Three charges, L = 1 with even parity: a moment bootstrap for the energy, and which identities to add

Particles 1, 2 and 3 move with masses 1, 10 and 2 and charges −1, −1 and 4, and their centre of mass is at rest. The distances of 1 and 2 from 3 are a and b, and from each other u. Throughout, ∇² stands for Σ∇ᵢ²/mᵢ and ∇f·∇g for Σ∇ᵢf·∇ᵢg/mᵢ, summed over the moving particles. E is the lowest level with orbital angular momentum 1 and even parity. In units with ħ = 1, in which the Coulomb energy of unit charges at unit distance is 1,
  H = −∇²/2 + V, with V = −4/a − 4/b + 1/u.
A large variational calculation gives E ≈ −4.27969 (computed), and the continuum for this symmetry starts at −10/3 (the symmetry rules out s orbitals). The task is to prove a lower bound without a basis set.

The configurations are |a − b| ≤ u ≤ a + b. The cosines of the triangle's angles at 1, 2 and 3 are c₁ = (a² + u² − b²)/(2au), c₂ = (b² + u² − a²)/(2bu) and c = (a² + b² − u²)/(2ab). The Cartesian coordinates x₁, y₁, x₂, y₂ are measured from 3. The lowest state with angular momentum 0 about the z axis is unique and has no nodes beyond those that its symmetry forces, so it is χ times a function of a, b and u, where χ = x₁y₂ − y₁x₂. As ∇²χ = 0, ∇²(χf) = χΔf, where Δf = ∇²f + 2∇χ·∇f/χ. Then
  |∇a|² = 3/2, |∇b|² = 3/5, |∇u|² = 11/10, ∇a·∇b = c/2, ∇a·∇u = c₁, ∇b·∇u = c₂/10, Δa = 6/a, Δb = 12/(5b), Δu = 22/(5u).

Let ψ be the lowest state, ⟨X⟩ the mean of X with weight |ψ|², and g = ∇ ln(ψ/χ). For any function f, ⟨f(H − E)⟩ = 0, which after integrating by parts reads
  ⟨f|g|²/2 + f(V − E) − Δf/4⟩ = 0.
For any vector field Y, integrating by parts gives
  ⟨Y·g + div Y/2⟩ = 0,
where div includes the weight |χ|², so that div(h∇v) = ∇h·∇v + hΔv. Here Y and ∇f must stay bounded near the charges, have no jumps, and grow at most like a power, so that no boundary term is left. The bootstrap keeps a few of these identities, forgets that they come from a wave function, and allows any probability distribution of the configuration and of g that satisfies them. The bound is the lowest energy of any allowed distribution. An identity that this distribution already satisfies can't improve it alone. One that it violates may not either, if other distributions tie with it. To prove a bound, add the identities with multipliers, so that f and Y become sums, and κ multiplies the virial theorem, ⟨|g|²/2 − V′/2⟩ = 0, where V′ is the derivative of V with respect to a dilation, which multiplies each term by its degree in length. Completing the square in g gives
  ⟨f(V − E) − κV′/2 − Δf/4 + div Y/2 − |Y|²/(2(f + κ))⟩ ≤ 0, provided that f ≥ 0 and f + κ ≥ 0.
So if the function in these brackets is nowhere negative with E₀ in place of E, then (E − E₀)⟨f⟩ ≥ 0, and E ≥ E₀. “Proved” means that this was verified rigorously for all configurations by Bernstein subdivision. Proved bounds are rounded down, and the gaps and their percentages come from the bounds and E as printed. Limits are for ε → 0⁺, and a vanishing probability can still add to a mean that is large there. The distributions are rounded, so they meet even the kept identities only to within about 3% of their terms.

Each round scans a list of 28 simple identities for single additions, taking each f with its matching Y. It also looks for groups, by adding all the identities up to some degree and, if they gain, dropping the least useful in turn. It sets aside additions that gain too little, are numerically doubtful, or would bring more than 8 new identities or 20 in all. Of the rest it keeps the one with the largest estimate of ln(old gap/new gap)/(n + 1), even if another has a better bound. Here n is the number of identities added, and the gap is to the computed E. Any other additions shown are picked afterwards, and only if their bounds are worse and don't nearly tie. The tests on the distributions also come afterwards, and play no part in the choice.

Start with (1), (2) and (3):
  (1) f = 1: ⟨|g|²⟩/2 − 4⟨1/a⟩ − 4⟨1/b⟩ + ⟨1/u⟩ − E = 0.
  (2) Y = ∇a: ⟨∇a·g⟩ + 3⟨1/a⟩ = 0.
  (3) Y = ∇b: ⟨∇b·g⟩ + 6⟨1/b⟩/5 = 0.
With f = 1 and Y = 1.34∇a + 3.34∇b, E ≥ −7 is proved, which leaves a gap of 2.7 to the computed E.
The allowed distribution with the lowest energy is about this one (computed), which no wave function has:
  probability 1 at a = 1, b = 1/ε + 1, u = 1/ε (particle 2 far away, in line on the same side of 3), with g = −1.34∇a − 3.34∇b
  probability 2.2ε at a = 1 + ε, b = ε, u = 1 (particle 2 at 3, in line on the same side of 3), with g = −1.34∇a − 3.34∇b
  probability 0.22ε at a = ε, b = 1 + ε, u = 1 (particle 1 at 3, in line on the same side of 3), with g = −1.34∇a − 3.34∇b

Round 1. Some of the candidate identities, tested on this distribution with E = −7:
  (4) Y = ∇u: ⟨∇u·g⟩ + 11⟨1/u⟩/5 = 0.
    Here the left side is 1.01 + 0 ≈ 1.01.
  (5) f = b: ⟨b|g|²⟩/2 − 3⟨1/b⟩/5 − 4 − 4⟨b/a⟩ + ⟨b/u⟩ − E⟨b⟩ = 0.
    Here the left side tends to +∞.
  (6) Y = b∇a: ⟨b∇a·g⟩ + 3⟨b/a⟩ + ⟨c⟩/4 = 0.
    Here the left side tends to −∞.
  (7) Y = b∇b: ⟨b∇b·g⟩ + 3/2 = 0.
    Here the left side tends to −∞.
  (8) f = a: ⟨a|g|²⟩/2 − 3⟨1/a⟩/2 − 4 − 4⟨a/b⟩ + ⟨a/u⟩ − E⟨a⟩ = 0.
    Here the left side is 6.93 − 1.83 − 4.00 − 8.80 + 0 + 7.00 ≈ −0.70.
  (9) Y = a∇b: ⟨a∇b·g⟩ + 6⟨a/b⟩/5 + ⟨c⟩/4 = 0.
    Here the left side is −2.67 + 2.64 + 0.25 ≈ 0.22.
  (10) Y = a∇a: ⟨a∇a·g⟩ + 15/4 = 0.
    Here the left side is −3.68 + 3.75 ≈ 0.07.
  (11) Y = u∇u: ⟨u∇u·g⟩ + 11/4 = 0.
    Here the left side tends to +∞.
Adding identities to those kept so far would give (computed):
  (4): no gain (meaning under about 1% of what is left to gain)
  (5), (6) and (7): no gain
  (8), (9) and (10): no gain
  (5), (6), (7), (8), (9) and (11): E ≥ −4.46
Keep (5), (6), (7), (8), (9) and (11). Leaving one of them out would give, for example (computed):
  (5), (6), (7), (8) and (9) alone: E ≥ −5.37
  (5), (6), (8), (9) and (11) alone: E ≥ −4.65
With f = 1 + 2.1a + 2.06b and Y = (2.6 + 3b)∇a + (5.2 + 7a + 5b)∇b + 2.44u∇u, E ≥ −4.465 is proved, which leaves a gap of 0.19.
The allowed distribution with the lowest energy is about this one (computed), which no wave function has:
  probability 0.961 at a = 1.31, b = 0.52, u = 1.27 (74° apart as seen from 3), with g = −0.86∇a − 3.52∇b − 0.64∇u
  probability 0.039 at a = 0.57, b = 2.25, u = 1.68 (in line on the same side of 3), with g = −1.37∇a − 2.99∇b − 0.6∇u
  probability 0.24ε at a = 1/ε, b = 0.5, u = 1/ε + 0.5 (particle 1 far away, in line on opposite sides of 3), with g = −3.33∇b − 1.16∇u
  probability 0.18ε at a = 1/ε, b = 1.2, u = 1/ε + 1.2 (particle 1 far away, in line on opposite sides of 3), with g = −3.33∇b − 1.16∇u
  probability 0.065ε² at a = 1/ε, b = 1/ε², u = 1/ε² + 1/ε (both far away, in line on opposite sides of 3), with g = −1.46∇a − 2.43∇b − 1.18∇u
  probability 0.046ε² at a = 1/ε, b = 1/ε² + 1/ε, u = 1/ε² (both far away, in line on the same side of 3), with g = −1.46∇a − 2.43∇b − 1.18∇u

Round 2. Some of the candidate identities, tested on this distribution with E = −4.465:
  (12) f = u: ⟨u|g|²⟩/2 − 11⟨1/u⟩/10 + 1 − 4⟨u/a⟩ − 4⟨u/b⟩ − E⟨u⟩ = 0.
    Here the left side is 9.4 − 0.9 + 1.0 − 4.2 − 12.0 + 8.1 ≈ 1.4.
  (13) Y = u∇a: ⟨u∇a·g⟩ + 3⟨u/a⟩ + ⟨c₁⟩/2 = 0.
    Here the left side is −3.11 + 3.14 + 0.42 ≈ 0.45.
  (14) The virial theorem, from ⟨[H, G]⟩ = 0 for the generator G of dilations: ⟨|g|²⟩/2 − 2⟨1/a⟩ − 2⟨1/b⟩ + ⟨1/u⟩/2 = 0.
    Here the left side is 5.46 − 1.60 − 3.73 + 0.39 ≈ 0.52.
  (15) Y = u∇b: ⟨u∇b·g⟩ + 6⟨u/b⟩/5 + ⟨c₂⟩/20 = 0.
    Here the left side is −3.95 + 3.61 + 0.008 ≈ −0.33.
  (4) as above.
    Here the left side is −1.46 + 1.72 ≈ 0.26.
Adding identities to those kept so far would give (computed):
  (12), (13) and (14): E ≥ −4.368
  (15): E ≥ −4.425
  (14): E ≥ −4.425
  (4): E ≥ −4.449
Keep (12), (13) and (14). Leaving one of them out would give, for example (computed):
  (12) and (13) alone: E ≥ −4.396
  (12) and (14) alone: E ≥ −4.395
With f = 1 + 4.6a + 4.25b + 0.5u, Y = (5 + 5.8b + u)∇a + (9.8 + 17a + 11b)∇b + 5.8u∇u and κ = 2, E ≥ −4.371 is proved, which leaves a gap of 0.091.

Round 3. Some of the candidate identities:
  (16) f = bu: ⟨bu|g|²⟩/2 − 11⟨b/u⟩/10 − 3⟨u/b⟩/5 − 4⟨bu/a⟩ + ⟨b⟩ − 4⟨u⟩ − ⟨c₂⟩/20 − E⟨bu⟩ = 0.
  (17) Y = bu∇a: ⟨bu∇a·g⟩ + 3⟨bu/a⟩ + ⟨bc₁⟩/2 + ⟨uc⟩/4 = 0.
  (18) Y = bu∇b: ⟨bu∇b·g⟩ + 3⟨u⟩/2 + ⟨bc₂⟩/20 = 0.
  (19) f = b²: ⟨b²|g|²⟩/2 − 3/2 − 4⟨b²/a⟩ + ⟨b²/u⟩ − 4⟨b⟩ − E⟨b²⟩ = 0.
  (20) Y = b²∇a: ⟨b²∇a·g⟩ + 3⟨b²/a⟩ + ⟨bc⟩/2 = 0.
  (21) Y = b²∇b: ⟨b²∇b·g⟩ + 9⟨b⟩/5 = 0.
  (22) Y = a∇u: ⟨a∇u·g⟩ + 11⟨a/u⟩/5 + ⟨c₁⟩/2 = 0.
Adding identities to those kept so far would give (computed):
  (4): E ≥ −4.362
  (16), (17) and (18): E ≥ −4.349
  (19), (20) and (21): E ≥ −4.339
  (15): E ≥ −4.367
  (22): E ≥ −4.364
Keep (19), (20) and (21). With f = 1 + 2.72a + 2.3b + 0.4u + 0.1b², Y = (3.36 + 3.3b + 0.5u + 0.2b²)∇a + (6.17 + 10.4a + 7b − 0.07b²)∇b + 3.5u∇u and κ = 1, E ≥ −4.342 is proved, which leaves a gap of 0.062.

Round 4. Some of the candidate identities:
  (23) Y = b²∇u: ⟨b²∇u·g⟩ + 11⟨b²/u⟩/5 + ⟨bc₂⟩/10 = 0.
Adding identities to those kept so far would give (computed):
  (4): E ≥ −4.333
  (23): no gain
  (22): E ≥ −4.321
  (10): no gain
  (4) and (22): E ≥ −4.313
Keep (4) and (22). With f = 1 + 34.32a + 37.97b + 1.98u + 3.6b², Y = (30.7 + 45b + 8u + 7b²)∇a + (52.85 + 121a + 123.5b + 4b²)∇b + (−3.6 − 20a + 60.67u)∇u and κ = 18.2, E ≥ −4.314 is proved, which leaves a gap of 0.034.
One more round was tried, but did not end in a better proved bound.

With 17 identities, the gap is 1.3% of the first one, and 3.6% of the binding energy.